An electron in an island with two mirror planes and 9 facets

In nm, the crystal is cut out by z ≥ 0, y ≤ 3, y + z ≤ 4 and x + y + z ≤ 5, with their images under sign changes of x and y. Bound the lowest eigenvalue λ of the continuum −∇² with hard walls, and the confinement energy 38.1λ/m meV for an effective mass of m = 0.2 electron masses.

Bounds are rounded outwards (lower ones down, upper ones up). Gaps, percentages and energies in meV come from the printed bounds.

facet | copies | corners | area | distance from (0, 0, 2) | copies×area/distance
z = 0 | 1 | (−2, −3, 0), (2, −3, 0), (5, 0, 0), (2, 3, 0), (−2, 3, 0), (−5, 0, 0) | 42 | 2 | 21
y = 3 | 2 | (−2, 3, 0), (−1, 3, 1), (1, 3, 1), (2, 3, 0) | 3 | 3 | 2
y + z = 4 | 2 | (−1, 3, 1), (−1, 0, 4), (1, 0, 4), (1, 3, 1) | 6√2 | √2 | 12
x + y + z = 5 | 4 | (5, 0, 0), (2, 3, 0), (1, 3, 1), (1, 0, 4) | 15√3/2 | √3 | 30

The volume is 28 + 6 + 8 + 30 = 72, and a ball of that volume has a lower level (Faber–Krahn), so λ ≥ 1.481. A trial state that is constant on scaled copies of the surface gives λ ≤ π²Σ(area/distance)/(3×volume) ≈ π²×65.000/(3×72.000), at most 2.971.

The section at height z has the area S = 42 − 12z for 0 ≤ z ≤ 1 and 48 − 20z + 2z² for 1 ≤ z ≤ 4. By Faber–Krahn in the plane it costs at least V = (2.4048255…)²π/S, so the lowest level of −f″ + Vf is a lower bound. With each slab's least V, integrate −f″ + Vf = 1.71f downwards from f(4) = 0:

down to z | largest S | V ≥ | −f′/f
3.75 | 1.125 | 16.1 | 5.13
3.5 | 2.500 | 7.26 | 2.96
3.25 | 4.125 | 4.40 | 2.12
3 | 6.000 | 3.02 | 1.61
2.75 | 8.125 | 2.23 | 1.24
2.5 | 10.50 | 1.73 | 0.952
2.25 | 13.13 | 1.38 | 0.701
2 | 16.00 | 1.13 | 0.470
1.75 | 19.13 | 0.949 | 0.248
1.5 | 22.50 | 0.807 | 0.016
1.25 | 26.13 | 0.695 | −0.242
1 | 30.00 | 0.605 | −0.559
0.75 | 33.00 | 0.550 | −1.00
0.5 | 36.00 | 0.504 | −1.76
0.25 | 39.00 | 0.465 | −3.79
0 | 42.00 | 0.432 | −163

With no node, λ ≥ 1.71. Among states even under x → −x and y → −y, Liu's Crouzeix–Raviart bound (10103 faces) puts the first two levels above 1.86 and 3.7. Given the second, Lehmann–Goerisch turns each Ritz upper bound into a lower one, here with polynomials on 71 tetrahedra:

degree | functions | lower | upper | gap/upper | time
2 | 86 | 2.00 | 2.12 | 5.7% | 20 ms
3 | 299 | 2.0607 | 2.0648 | 0.20% | 40 ms
4 | 720 | 2.06267 | 2.06322 | 0.027% | 0.1 s
6 | 2470 | 2.062965 | 2.063029 | 0.0031% | 0.5 s

With 2.062965 ≤ λ ≤ 2.063029, the energy is 392.994 to 393.008 meV, of which Faber–Krahn proves 72% and the slices 83%. The lowest level that is odd under x → −x lies in [3.3505, 3.3528], by the same method, so it is 245.26 to 245.72 meV higher. The lowest level that is odd under y → −y lies in [3.7396, 3.7434], by the same method, so it is 319.38 to 320.13 meV higher.